Replacing the long-range repulsion in a C₁₂H₁₂ hydrocarbon with one hexagon by a short-range lower bound

The molecule is C₁₂H₁₂, with the SMILES C=CC=C1C(C=C)=CC=CC1=C. Its 12 carbons, numbered in that order, have one π orbital each, and the 12 bonds are 1–2–…–7, 8–9–10–11–12, 4–11 and 5–8. The Hamiltonian is H = −t Σ hᵢⱼ + U Σ nᵢ↑nᵢ↓ + Σ Vᵢⱼ(nᵢ − 1)(nⱼ − 1), where hᵢⱼ = Σσ (c†ᵢσ cⱼσ + h.c.) hops along a bond. Here t = 2.4 eV and U = 11.13 eV. The geometry is idealized as flat, with bonds of 1.4 Å, regular rings, radial bonds from the rings and 120° angles in the chains; 1–2–3–4, 2–3–4–5 and 4–5–6–7 are trans. The last sum has each pair of atoms once. At r Å apart, Vᵢⱼ is the Mataga–Nishimoto form U/(1 + Ur/14.4) rounded to 0.01 eV, which at the shortest distances gives 5.35 eV at 1.40 Å, 3.87 eV at 2.425 Å and 3.52 eV at 2.80 Å.

E₀ is the lowest energy of this finite Pariser–Parr–Pople model with 12 π electrons. How much of the repulsion can a short-range model keep, while staying below it as an operator?

Bounds are rounded outwards (lower ones down, upper ones up), and the uniform repulsion W is rounded down. Errors come from the printed numbers.

Up to one-body terms the repulsion is ½Σᵢⱼ Vᵢⱼnᵢnⱼ, with Vᵢᵢ = U. Some of its rows are:
atom 1: 11.13, 5.35, 3.87, 2.88, 2.34, 2.27, 1.87, 1.95, 1.87, 2.09, 2.62, 2.88
atom 2: 5.35, 11.13, 5.35, 3.87, 2.88, 2.62, 2.09, 2.34, 2.27, 2.62, 3.52, 3.87
atom 3: 3.87, 5.35, 11.13, 5.35, 3.87, 3.52, 2.62, 2.88, 2.62, 2.88, 3.87, 3.52
atom 4: 2.88, 3.87, 5.35, 11.13, 5.35, 3.87, 2.88, 3.87, 3.52, 3.87, 5.35, 3.87
atom 5: 2.34, 2.88, 3.87, 5.35, 11.13, 5.35, 3.87, 5.35, 3.87, 3.52, 3.87, 2.88
atom 6: 2.27, 2.62, 3.52, 3.87, 5.35, 11.13, 5.35, 3.87, 2.88, 2.62, 2.88, 2.34

Put xᵢ = nᵢ − 1, so that Σxᵢ = 0; all eigenvalues below are on such neutral vectors. If V − W is positive semidefinite on them, dropping ½x·(V − W)x can only lower the energy. This is Onsager's argument, and it leaves the repulsion W and a one-body potential. The simpler model's ground state, tried in the full H, also gives an upper bound. A uniform on-site W can be as large as V's least eigenvalue, 4.466 eV, whose charge pattern is (0.03, −0.10, 0.24, −0.51, 0.47, −0.23, 0.09, −0.29, 0.24, −0.26, 0.41, −0.10). With W = 4.46 eV, the dropped term's mean in H's numerical ground state is spread over V's eigenvectors as follows.

eigenvalue v | ⟨x²⟩ along it | ½(v − 4.46)⟨x²⟩
4.466 | 0.5814 | 0.002
4.949 | 0.4881 | 0.119
4.997 | 0.4968 | 0.133
5.278 | 0.4457 | 0.182
5.747 | 0.4350 | 0.280
6.372 | 0.3544 | 0.339
6.842 | 0.2389 | 0.285
8.624 | 0.1478 | 0.308
9.317 | 0.1668 | 0.405
12.959 | 0.0712 | 0.303
14.795 | 0.0554 | 0.286

A small semidefinite program then chooses, for each of three ranges, a W that is positive semidefinite on neutral vectors and makes that mean nearly least, and V − W ⪰ 0 is checked exactly after rounding. The longest-ranged W is not shown. The table has each entry where some W isn't 0.

atom or pair | V | W on-site | W up to one bond
1 | 11.13 | 6.91 | 7.05
2 | 11.13 | 4.22 | 5.40
3 | 11.13 | 5.19 | 6.18
4 | 11.13 | 4.24 | 5.86
5 | 11.13 | 4.28 | 5.90
6 | 11.13 | 3.93 | 6.70
7 | 11.13 | 6.65 | 7.62
8 | 11.13 | 4.43 | 6.24
9 | 11.13 | 4.63 | 6.98
10 | 11.13 | 5.28 | 6.15
11 | 11.13 | 3.31 | 5.85
12 | 11.13 | 7.01 | 6.67
1–2 | 5.35 | 0 | 0.65
2–3 | 5.35 | 0 | 0.63
3–4 | 5.35 | 0 | 0.77
4–5 | 5.35 | 0 | 0.72
4–11 | 5.35 | 0 | 0.71
5–6 | 5.35 | 0 | 0.84
5–8 | 5.35 | 0 | 0.69
6–7 | 5.35 | 0 | 1.59
8–9 | 5.35 | 0 | 1.14
9–10 | 5.35 | 0 | 1.13
10–11 | 5.35 | 0 | 0.66
11–12 | 5.35 | 0 | 0.86

Each interacting model's energy is certified by Barta's inequality in Lieb's cone of spin-reflection-positive states, in about 4.2 s. The best determinant found, which breaks spin symmetry with |n↑ − n↓| up to 0.77, gives −19.257 eV, which is 2.422 eV above the last row's upper bound. Errors are measured from that bound, as shares of this correlation energy.

W | largest eigenvalue of V − W | dropped term's mean in H's state | Σ⟨nᵢ↑nᵢ↓⟩ in the simpler model | E₀ ≥ | E₀ ≤ | lower bound's error
none (Hartree) | 14.80 | 10.405 | 3.00 | −35.956 | −17.450 | 589%
uniform on-site | 10.34 | 2.642 | 2.06 | −24.693 | −21.230 | 124%
on-site | 9.69 | 1.983 | 1.94 | −23.926 | −21.369 | 93%
up to one bond | 7.22 | 0.832 | 1.84 | −22.570 | −21.612 | 37%
up to two bonds | 5.44 | 0.501 | 1.80 | −22.205 | −21.652 | 22%
all of V | 0.00 | 0.000 | 1.74 | −21.680 | −21.679 | –

Cutting V off in the fluctuations x, while keeping the one-body potential, isn't safe. Taking U alone or U and the bonds' Vᵢⱼ as W leaves least eigenvalues of −6.66 and −8.53 eV in V − W, and gives energies of about −14.807 and −21.940 eV, the first of which is above E₀.